Bottom of the lowest band, from local energies, in a hexagonal lattice with plane group p6mm

A particle in the infinite continuum has H = −∇² + V, where

V = −0.8 C₁
C₁ = cos(4x − 3y) + cos(4x − y) + cos(3x − 4y) + cos(3x + y) + cos(x − 4y) + cos(x + 3y)

The coordinates are the phases bᵢ·r of the cell's reciprocal basis, so ∇² = ∂x² + ∂x∂y + ∂y², with energies in units of ħ²b₁²/2m. Reciprocal vectors G = (h, j) have integer entries, and |G|² = h² + hj + j². Bound the least energy E₀, which is measured from V's mean.

Bounds are rounded outwards (lower ones down, upper ones up). Percentages come from the printed numbers.

Term by term, V ≥ v = −(0.8×6) = −4.8. To improve on E₀ ≥ −4.8, write H = (∇ + ∇S)†·(∇ + ∇S) + ε, with S real and periodic. Here ε = V + ∇²S − |∇S|² is the local energy of exp(−S). The first term is nonnegative and annihilates exp(−S), so min ε ≤ E₀ ≤ max ε (Barta).

Build S from C₁. Each symmetrized wave C below has −∇²C = tC, so its coefficient in ∇Cᵢ·∇Cⱼ is that in CᵢCⱼ times (tᵢ + tⱼ − t)/2.

wave | t | size at most
C₁ | 13 | 6
C₂ = cos(2x − y) + cos(x − 2y) + cos(x + y) | 3 | 3
C₃ = cos 2x + cos 2y + cos(2x − 2y) | 4 | 3
C₄ = cos 5x + cos 5y + cos(5x − 5y) | 25 | 3
C₅ = cos(6x − 3y) + cos(3x − 6y) + cos(3x + 3y) | 27 | 3
C₆ = cos(7x − 5y) + cos(7x − 2y) + cos(5x − 7y) + cos(5x + 2y) + cos(2x − 7y) + cos(2x + 5y) | 39 | 6
C₇ = cos(8x − 4y) + cos(4x − 8y) + cos(4x + 4y) | 48 | 3
C₈ = cos 7x + cos 7y + cos(7x − 7y) | 49 | 3
C₉ = cos(8x − 6y) + cos(8x − 2y) + cos(6x − 8y) + cos(6x + 2y) + cos(2x − 8y) + cos(2x + 6y) | 52 | 6

C₁² = 3 + C₂ + C₃ + C₁ + C₄ + C₅ + C₆ + C₇ + C₈ + (1/2) C₉, so |∇C₁|² = 39 + (23/2) C₂ + 11 C₃ + (13/2) C₁ + (1/2) C₄ − (1/2) C₅ − (13/2) C₆ − 11 C₇ − (23/2) C₈ − (13/2) C₉

For S = s₁C₁, ε has mean −39 s₁², and its terms include C₁ times −0.8 − 13 s₁ − 6.5 s₁².

The coefficient −4/65 would make ∇²S cancel V. Tuned for a term-by-term estimate, S = −0.063 C₁ gives
ε = −0.154791 − 0.0067985 C₁ − 0.0456435 C₂ − 0.043659 C₃ − 0.0019845 C₄ + 0.0019845 C₅ + 0.0257985 C₆ + 0.043659 C₇ + 0.0456435 C₈ + 0.0257985 C₉.
The waves add up to at most 0.8981 in size, so E₀ ≥ −1.053.

Subdivision proves −0.597 ≤ ε ≤ 0.12 everywhere.

Since min ε is concave in S, it can be maximized numerically, and then proved by subdivision. The listed waves join S in order of their terms' sizes in the last ε above. The shortfall is measured from the upper end of −0.15945 ≤ E₀ ≤ −0.15944, which Ritz's method and a Schur complement give in 483 fully symmetric functions (the ground state is positive, so it has that symmetry).

waves in S | rounded coefficient of C₁ | E₀ ≥ | relative shortfall | time
C₁ | −0.063 | −0.597 | 274% | 35 ms
+ C₆, C₉ | −0.065 | −0.362 | 127% | 54 ms
+ C₂, C₃, C₈ | −0.061 | −0.288 | 81% | 0.1 s
+ C₄, C₅, C₇ | −0.063 | −0.212 | 33% | 0.3 s
+ 9 more from the previous row's ε | −0.063 | −0.173 | 8.5% | 0.9 s
+ 18 more from the previous row's ε | −0.063 | −0.1614 | 1.2% | 4.5 s

Add one wave to C₁ and optimize again, for six of the eight others. C₂ with a rounded coefficient of −0.021 gives E₀ ≥ −0.521 (removing 17% of the shortfall), C₃ with −0.014 gives −0.538 (13%), C₆ with 0.0017 gives −0.449 (34%), C₇ with 0.0028 gives −0.477 (27%), C₈ with 0.0027 gives −0.476 (28%) and C₉ with 0.0014 gives −0.430 (38%).

Second-order perturbation theory gives −0.8²×3/13 ≈ −0.1477, which is provably too high, by about 7.4% of |E₀|.